The total spin of the ground state of a Heisenberg magnet on a graph of six sites and nine bonds

Site i has spin sᵢ and spin vector Sᵢ (ħ = 1). How large can the total spin of a ground state be, and how much does a larger spin cost?
  (a) H = 3S₁·S₂ + 4S₂·S₃ + 4S₂·S₄ + 3S₃·S₄ + 3S₃·S₅ + 3S₃·S₆ + 3S₄·S₅ + 3S₄·S₆ + 4S₅·S₆, with spin 3/2 on sites 1, 3, 4, 5 and 6; 1/2 on site 2
  (b) H = 2S₁·S₂ + S₂·S₃ + S₂·S₄ + S₃·S₄ + 2S₃·S₅ + 2S₃·S₆ + S₄·S₅ + 2S₄·S₆ + 2S₅·S₆, with all spins 1/2
  (c) H = 2S₁·S₂ + S₂·S₃ + S₂·S₄ + 2S₃·S₄ + S₃·S₅ + S₃·S₆ + S₄·S₅ + S₄·S₆ + 2S₅·S₆, with spin 3/2 on sites 1 and 2; 1/2 on sites 3, 4, 5 and 6

Bounds are rounded outwards (lower ones down, upper ones up). Percentages come from the rounded numbers as printed.

(a) First take the state with
  S₁ and S₂ coupled to spin 1 up, with scalar product −5/4 and ⟨S₁ᶻ⟩ = 5/4, ⟨S₂ᶻ⟩ = −1/4
  the singlets S₃·S₄ = S₅·S₆ = −15/4
The moments follow from a rule: if spins p and q are coupled to total spin S with Sᶻ = S, the first has the mean z component [S(S+1) + p(p+1) − q(q+1)]/(2S + 2). A bond between separate factors of the state gives ⟨Sᵢᶻ⟩⟨Sⱼᶻ⟩. This gives ⟨H⟩ = 3·(−5/4) + 3·(−15/4) + 4·(−15/4) = −30.

If the spins of two groups of sites add up to p ≥ q, the scalar product of their spin vectors is at least −q(p + 1). Over all pairs of a group with total spin S, Σ Sᵢ·Sⱼ = [S(S+1) − Σ sᵢ(sᵢ+1)]/2. Two groups of sites whose spins add up to p and q have, at total spin S, a scalar product of at least [S(S+1) − p(p+1) − q(q+1)]/2. When a block's field μ equals one of its allowed values of S, S(S+1)/2 − μS is least there. A multiplet of spin 3 or more has a member with Σᵢ Sᵢᶻ ≥ 3. On it, write H as the sum of the left sides in
  3[S₁·S₂ − 2(S₁ + S₂)ᶻ] ≥ 3[(6 − 15/4 − 3/4)/2 − 4] = −39/4
  S₅·S₆ ≥ −(3/2)·(5/2) = −15/4
  4S₂·(S₃ + S₄) ≥ −4·(1/2)·4 = −8
  3[S₃·S₄ + S₃·S₅ + S₃·S₆ + S₄·S₅ + S₄·S₆ + S₅·S₆ − 2(S₃ + S₄ + S₅ + S₆)ᶻ] ≥ 3[(6 − 4·(15/4))/2 − 4] = −51/2
  6Σᵢ Sᵢᶻ ≥ 18
The shared terms add up: −3·2 + 6 = 0 for S₁ᶻ, S₂ᶻ, S₃ᶻ, S₄ᶻ, S₅ᶻ, S₆ᶻ; 1 + 3 = 4 for S₅·S₆. So its energy is at least −29.

Every ground state therefore has spin at most 2, and reaching spin 3 costs at least −29 + 30 = 1. Numerically (uncertified) the two energies are −30.251 and −26.202, so that is 25% of the true cost.

(b) First take 5a − b, where a = (1,2)(3,5)(4,6), b = (1,5)(2,4)(3,6) are products of singlets (↑↓ − ↓↑)/√2. Between two of them, Sᵢ·Sⱼ is −3/4 or 3/4 times the overlap if their bonds link i to j in an odd or even number of steps, and otherwise 0. So
  ⟨a|H|a⟩ = (3/4)(−2 − 2 − 2) = −9/2
  ⟨a|b⟩ = −1/4, ⟨a|H|b⟩ = (−3/16)(−2 − 1 − 1 + 1 − 2 − 2 − 1 − 2 + 2) = 3/2
  ⟨b|H|b⟩ = (3/4)(−1 − 2) = −9/4
and ⟨H⟩ = [25·(−9/2) − 10·(3/2) − 9/4]/[25 − 10·(−1/4) + 1] = −173/38 ≤ −4.5526.

A multiplet of spin 1 or more has a member with Σᵢ Sᵢᶻ ≥ 1. On it, write H as the sum of the left sides in
  S₁·S₂ − (S₁ + S₂)ᶻ ≥ (2 − 2·(3/4))/2 − 1 = −3/4
  S₄·S₆ ≥ −(1/2)·(3/2) = −3/4
  S₂·(S₁ + S₃ + S₄) ≥ −(1/2)·(5/2) = −5/4
  S₃·S₄ + S₃·S₅ + S₃·S₆ + S₄·S₅ + S₄·S₆ + S₅·S₆ − (S₃ + S₄ + S₅ + S₆)ᶻ ≥ (2 − 4·(3/4))/2 − 1 = −3/2
  S₃·S₅ + S₃·S₆ + S₅·S₆ ≥ (3/4 − 3·(3/4))/2 = −3/4
  Σᵢ Sᵢᶻ ≥ 1
Here 1 + 1 = 2 for S₁·S₂, S₄·S₆, S₃·S₅, S₃·S₆, S₅·S₆; −1 + 1 = 0 for S₁ᶻ, S₂ᶻ, S₃ᶻ, S₄ᶻ, S₅ᶻ, S₆ᶻ. So its energy is at least −4.

Every ground state therefore has spin 0, and reaching spin 1 costs at least −4 + 173/38 = 21/38 ≥ 0.5526. Numerically the two energies are −4.609 and −3.324, so that is 43% of the true cost.

(c) First take the state with
  the singlets S₁·S₂ = −15/4, S₃·S₄ = S₅·S₆ = −3/4
This gives ⟨H⟩ = 2·(−15/4) + 2·(−3/4) + 2·(−3/4) = −21/2 = −10.5.

A multiplet of spin 1 or more has a member with Σᵢ Sᵢᶻ ≥ 1. On it, write H as the sum of the left sides in
  (8/7)[S₁·S₂ − (S₁ + S₂)ᶻ] ≥ (8/7)[(2 − 2·(15/4))/2 − 1] = −30/7
  (4/7)[S₃·S₄ − (S₃ + S₄)ᶻ] ≥ (4/7)[(2 − 2·(3/4))/2 − 1] = −3/7
  S₅·S₆ − (S₅ + S₆)ᶻ ≥ −3/4
  (2/7)[S₂·(S₁ + S₃) − (3/2)(S₁ + S₂ + S₃)ᶻ] ≥ (2/7)[(15/4 − 15/4 − 6)/2 − 9/4] = −3/2
  (2/7)[S₂·(S₁ + S₄) − (3/2)(S₁ + S₂ + S₄)ᶻ] ≥ −3/2
  (2/7)S₂·(S₁ + S₃ + S₄) ≥ −(2/7)·(3/2)·(7/2) = −3/2
  (3/7)[S₂·S₃ + S₂·S₄ + S₃·S₄] ≥ (3/7)(3/4 − 15/4 − 2·(3/4))/2 = −27/28
  S₃·S₄ + S₃·S₅ + S₃·S₆ + S₄·S₅ + S₄·S₆ + S₅·S₆ − (S₃ + S₄ + S₅ + S₆)ᶻ ≥ −3/2
  2Σᵢ Sᵢᶻ ≥ 2
Here 8/7 + 2/7 + 2/7 + 2/7 = 2 for S₁·S₂; −8/7 − (2/7)·(3/2) − (2/7)·(3/2) + 2 = 0 for S₁ᶻ, S₂ᶻ; 4/7 + 3/7 + 1 = 2 for S₃·S₄; −4/7 − (2/7)·(3/2) − 1 + 2 = 0 for S₃ᶻ, S₄ᶻ; 1 + 1 = 2 for S₅·S₆; −1 − 1 + 2 = 0 for S₅ᶻ, S₆ᶻ; 2/7 + 2/7 + 3/7 = 1 for S₂·S₃, S₂·S₄. So its energy is at least −73/7 ≥ −10.4286.

Every ground state therefore has spin 0, and reaching spin 1 costs at least −73/7 + 21/2 = 1/14 ≥ 0.0714. Numerically the two energies are −10.500 and −9.553, so that is 7.5% of the true cost.